A sum of squares for a multi-spin Ising model in a transverse field on an open chain of four sites

Each site has a spin ½ with Pauli matrices X, Y, Z, and a string is a product of these. Enclose the lowest eigenvalue E₀ of
  (a) H = 2Z₁Z₂Z₃ + 2Z₂Z₃Z₄ − X₁ − X₂ − X₃ − X₄
  (b) H = Z₁Z₂Z₃ + Z₂Z₃Z₄ − 2X₁ − X₂ − X₃ − 2X₄
  (c) H = −Z₁Z₂Z₃ − Z₂Z₃Z₄ − X₁ − X₂ − X₃ − X₄

Bounds are rounded outwards (lower ones down, upper ones up). Unless stated otherwise, percentages come from the rounded numbers as printed.

(a) Giving each term its own lowest eigenvalue, E₀ ≥ −8. The aim is to write the energy as a constant plus squares A†A, whose means cannot be negative. H is unchanged by the site permutation (1 4)(2 3). Average the ground state over the group that this generates, and write ≃ between operators that then have equal means. Then H ≃ 4Z₁Z₂Z₃ − 2X₁ − 2X₂. In A†A, two strings with real coefficients leave a cross term only if they commute, and a relative factor i reverses that. Take
  A₁ = 6 − 6X₁ + 3iY₁Z₂Z₃ − 2Z₁Z₄
    A₁†A₁ = 85 − 72X₁ − 24Z₁Z₄ + 36Z₁Z₂Z₃ − 12X₁Z₂Z₃Z₄ ≃ 85 − 72X₁ − 24Z₁Z₄ + 36Z₁Z₂Z₃ − 12Z₁Z₂Z₃X₄
  A₂ = 4 + 10Z₂Z₃Z₄ + 2iY₁Z₂Z₃ − 6iY₂Z₃Z₄ + 5Z₁Z₄
    A₂†A₂ = 181 + 80Z₂Z₃Z₄ + 40Z₁Z₄ − 120X₂ + 100Z₁Z₂Z₃ + 20X₁Z₂Z₃Z₄ ≃ 181 + 180Z₁Z₂Z₃ + 40Z₁Z₄ − 120X₂ + 20Z₁Z₂Z₃X₄
Let W = 5A₁†A₁ + 3A₂†A₂, and compare it with the energy term by term:
operator | coefficient in W | in 180H
Z₁Z₂Z₃ | 5·36 + 3·180 = 720 | 720
X₁ | 5·(−72) = −360 | −360
X₂ | 3·(−120) = −360 | −360
Z₁Z₄ | 5·(−24) + 3·40 = 0 | 0
Z₁Z₂Z₃X₄ | 5·(−12) + 3·20 = 0 | 0
1 | 5·85 + 3·181 = 968 | 0
So 180H ≃ W − 968. As ⟨W⟩ ≥ 0, E₀ ≥ −242/45 ≥ −5.3778.

For an upper bound, start from the state with X₁ = X₂ = X₃ = X₄ = 1. With c = cos θ and s = sin θ, U = exp(iθG/2) has U†PU = cP + i·sPG if P anticommutes with G. Apply U in turn for
  G = Z₂Z₃Y₄, c₁ = 4/5, s₁ = −3/5
  G = Y₁Z₂Z₃, c₂ = 4/5, s₂ = −3/5
Only products of the fixed strings have nonzero means in the starting state, so ⟨Z₁Z₂Z₃⟩ = s₂ = −3/5, ⟨Z₂Z₃Z₄⟩ = s₁ = −3/5, ⟨X₁⟩ = c₂ = 4/5, ⟨X₂⟩ = ⟨X₃⟩ = c₁c₂ = 16/25, ⟨X₄⟩ = c₁ = 4/5. This gives ⟨H⟩ = 2·(−3/5) + 2·(−3/5) − 4/5 − 16/25 − 16/25 − 4/5 = −5.28.

Hence −5.3778 ≤ E₀ ≤ −5.28, a gap of 1.9% of the trial energy's depth below the spectrum's mean (at 0). Numerically (uncertified) E₀ ≈ −5.3627, so the upper bound has 85% of the slack. Of the unrounded lower bound's slack in the ground state, in shares rounded to add up, the squares in turn hold 62%, 38%.

(b) Term by term, E₀ ≥ −8. Average as before. Then H ≃ 2Z₁Z₂Z₃ − 4X₁ − 2X₂. Take
  A₁ = 3Z₂Z₃Z₄ − 3iZ₂Y₃Z₄ + Z₁Z₄
    A₁†A₁ = 19 − 18X₃ + 6Z₁Z₂Z₃ ≃ 19 − 18X₂ + 6Z₁Z₂Z₃
  A₂ = 3 + Z₂Z₃Z₄ − 3X₄
    A₂² = 19 + 6Z₂Z₃Z₄ − 18X₄ ≃ 19 + 6Z₁Z₂Z₃ − 18X₁
Let W = A₁†A₁ + 2A₂²:
operator | in W | in 9H
Z₁Z₂Z₃ | 6 + 2·6 = 18 | 18
X₁ | 2·(−18) = −36 | −36
X₂ | −18 | −18
1 | 19 + 2·19 = 57 | 0
So 9H ≃ W − 57. Thus E₀ ≥ −19/3 ≥ −6.3334.

For an upper bound, start from the state with X₁ = X₂ = X₃ = X₄ = 1. Apply U in turn for
  G = Z₂Z₃Y₄, c₁ = 24/25, s₁ = −7/25
  G = Y₁Z₂Z₃, c₂ = 24/25, s₂ = −7/25
Then ⟨Z₁Z₂Z₃⟩ = s₂ = −7/25, ⟨Z₂Z₃Z₄⟩ = s₁ = −7/25, ⟨X₁⟩ = c₂ = 24/25, ⟨X₂⟩ = ⟨X₃⟩ = c₁c₂ = 576/625, ⟨X₄⟩ = c₁ = 24/25. This gives ⟨H⟩ = −7/25 − 7/25 − 2·(24/25) − 576/625 − 576/625 − 2·(24/25) = −6.2432.

Hence −6.3334 ≤ E₀ ≤ −6.2432, a gap of 1.4% of the trial energy's depth below the spectrum's mean (at 0). Numerically E₀ ≈ −6.2498, so the lower bound has 93% of the slack. The squares hold 79%, 21%.

(c) Term by term, E₀ ≥ −6. Average as before. Then H ≃ −2Z₁Z₂Z₃ − 2X₁ − 2X₂. Take
  A₁ = 6Z₁Z₂Z₃ − 2X₄ − 5iZ₁Z₂Y₃ − 2Z₁Z₄
    A₁†A₁ = 69 − 24Z₁Z₂Z₃X₄ − 60X₃ − 24Z₂Z₃Z₄ ≃ 69 − 24Z₁Z₂Z₃X₄ − 60X₂ − 24Z₁Z₂Z₃
  A₂ = 3 − 3Z₂Z₃Z₄ − 2X₁ + 3iZ₂Z₃Y₄
    A₂†A₂ = 31 − 18Z₂Z₃Z₄ − 12X₁ + 12X₁Z₂Z₃Z₄ − 18X₄ ≃ 31 − 18Z₁Z₂Z₃ − 30X₁ + 12Z₁Z₂Z₃X₄
Let W = A₁†A₁ + 2A₂†A₂:
operator | in W | in 30H
Z₁Z₂Z₃ | −24 + 2·(−18) = −60 | −60
X₁ | 2·(−30) = −60 | −60
X₂ | −60 | −60
Z₁Z₂Z₃X₄ | −24 + 2·12 = 0 | 0
1 | 69 + 2·31 = 131 | 0
So 30H ≃ W − 131. Thus E₀ ≥ −131/30 ≥ −4.3667.

For an upper bound, start from the state with X₁ = X₂ = X₃ = X₄ = 1. Apply U in turn for
  G = Z₂Z₃Y₄, c₁ = 24/25, s₁ = 7/25
  G = Y₁Z₂Z₃, c₂ = 24/25, s₂ = 7/25
Then ⟨Z₁Z₂Z₃⟩ = s₂ = 7/25, ⟨Z₂Z₃Z₄⟩ = s₁ = 7/25, ⟨X₁⟩ = c₂ = 24/25, ⟨X₂⟩ = ⟨X₃⟩ = c₁c₂ = 576/625, ⟨X₄⟩ = c₁ = 24/25. This gives ⟨H⟩ = −7/25 − 7/25 − 24/25 − 576/625 − 576/625 − 24/25 = −4.3232.

Hence −4.3667 ≤ E₀ ≤ −4.3232, a gap of 1.0% of the trial energy's depth below the spectrum's mean (at 0). Numerically E₀ ≈ −4.3402, so the lower bound has 61% of the slack. The squares hold 23%, 77%.